The ground-state spin of Cu₇Cr₇ as a closed ladder of 7 rungs with crossed diagonals

Sites 1…7 are Cu²⁺ (s = 1/2); sites 8…14 are Cr³⁺ (s = 3/2). H = Σ J Sᵢ·Sⱼ over 35 bonds (model values, cm⁻¹):
J = 20 on 1–14, 2–8, 3–9, 4–10, 5–11, 6–12, 7–13
J = 10 on 1–9, 2–10, 3–11, 4–12, 5–13, 6–14, 7–8, 8–9, 8–14, 9–10, 10–11, 11–12, 12–13, 13–14
J = −10 on 1–2, 1–7, 1–8, 2–3, 2–9, 3–4, 3–10, 4–5, 4–11, 5–6, 5–12, 6–7, 6–13, 7–14
Without diagonalizing, which total spin from 0 to 14 has the least energy E(S)? M is the total Sᶻ.

Bounds are rounded outwards (lower ones down, upper ones up). Differences and the percentage come from the printed bounds.

Lieb–Mattis fails on the loop 1–2–8–1, with its 1 antiferromagnetic bond. A best collinear state turns 2, 4, 6, 9, 11, 13 down and frustrates 9 bonds, for an energy −385 + 2×60 = −265 and |M| = 2. Others tie with it at |M| = 1. A matrix-product state certifies E(0) ≤ −403.93. Any sector with a lower bound above that is out.

Split H − 48.125M into solvable pieces and their symmetry images, whose minima add up to a lower bound. S(A) sums the spins on the sites A, and a ⊗ b → c gives the sizes of two spins and of their sum. M′ is a piece's own M:
  −15 S₁·S₂ is least at 1/2 ⊗ 1/2 → 1: 15×(−0.25) = −3.75; likewise S₁·S₇, S₂·S₃, S₃·S₄, S₄·S₅, S₅·S₆ and S₆·S₇
  −10 S₁·S₈ is least at 1/2 ⊗ 3/2 → 2: 10×(−0.75) = −7.5; likewise S₂·S₉, S₃·S₁₀, S₄·S₁₁, S₅·S₁₂, S₆·S₁₃ and S₇·S₁₄
  7.5 S₈·S(2,7) − 11.25M′ is least at 3/2 ⊗ 1 → 1/2: 7.5×(−2.5) − 11.25×(1/2) = −24.375; likewise S₉·S(1,3), S₁₀·S(2,4), S₁₁·S(3,5), S₁₂·S(4,6), S₁₃·S(5,7) and S₁₄·S(1,6)
  5 S(1,8)·S(2,14) − 10M′ is least at 2 ⊗ 2 → 1: 5×(−5) − 10×1 = −35 [7 images]
  2.5 S(1,8)·S(9,14) − 5.625M′ is least at 2 ⊗ 3 → 2: 2.5×(−6) − 5.625×2 = −26.25 [7 images]
Bonds in several pieces get their full J: 5 − 15 = −10 on 1–2; 7.5 + 2.5 = 10 on 1–9; 7.5 + 2×5 + 2.5 = 20 on 1–14; 5 + 2×2.5 = 10 on 8–9 (and bonds equivalent by symmetry). The pieces' fields total 2×11.25 + 2×10 + 5.625 = 48.125 on 1…7; 11.25 + 2×10 + 3×5.625 = 48.125 on 8…14. The sum is −7×3.75 − 7×7.5 − 7×24.375 − 7×35 − 7×26.25 = −678.125, so at M = S, E(S) ≥ −678.125 + 48.125S. That reaches −403.93 at S ≈ 5.70, and excludes S ≥ 6.

A moment bound minimizes ⟨H⟩ requiring only ⟨O†O⟩ ≥ 0 for spin polynomials O of a given degree (at degree 3, scalars and vectors on connected sites), and that S² acts as S(S+1) in the moments used. Optimality adds two facts about a sector's lowest state: ⟨[H, Sᵢ·Sⱼ×Sₖ]⟩ = 0, and ⟨[O, [H, O]]⟩ ≥ 0 for O = Σ c Sᵢ·Sⱼ. Certified bounds on E(S) (costs are for S = 0), with a dash where one wasn't run:
S | multiplets | degree 1 (13 moments, <0.1 s) ≥ | degree 2 (523, 1 s) ≥ | + optimality (523, 3 s) ≥ | + degree 3 (4942, 64 s) ≥ | trial ≤
0 | 10,992 | −626.88 | −408.03 | −407.15 | −404.45 | −403.93
1 | 30,317 | −621.92 | −402.61 | −401.59 | −398.41 | −394.61
2 | 42,665 | −611.91 | −391.26 | – | – | –
3 | 46,228 | −596.73 | −373.59 | – | – | –
4 | 42,028 | −576.21 | −349.24 | – | – | –
5 | 33,033 | −550.19 | −318.14 | – | – | –
The spins not listed are already excluded.

Degree 1 removes none; degree 2 removes S = 1 to 5. E(0) is enclosed to 0.52 cm⁻¹ (0.13% of 403.93). So the ground state has S = 0, and not the collinear 1 or 2. The lowest level of another spin lies between −398.41 + 403.93 = 5.52 and −394.61 + 404.45 = 9.84 cm⁻¹ higher.

Uncertified, symmetrized ⟨Sᵢ·Sⱼ⟩ at S = 0 in the last relaxation (trial state in brackets), for one bond of each symmetry class: −0.18 (−0.18) on 1–2, 0.69 (0.69) on 1–8, −0.70 (−0.70) on 1–9, −1.07 (−1.07) on 1–14, −2.44 (−2.44) on 8–9.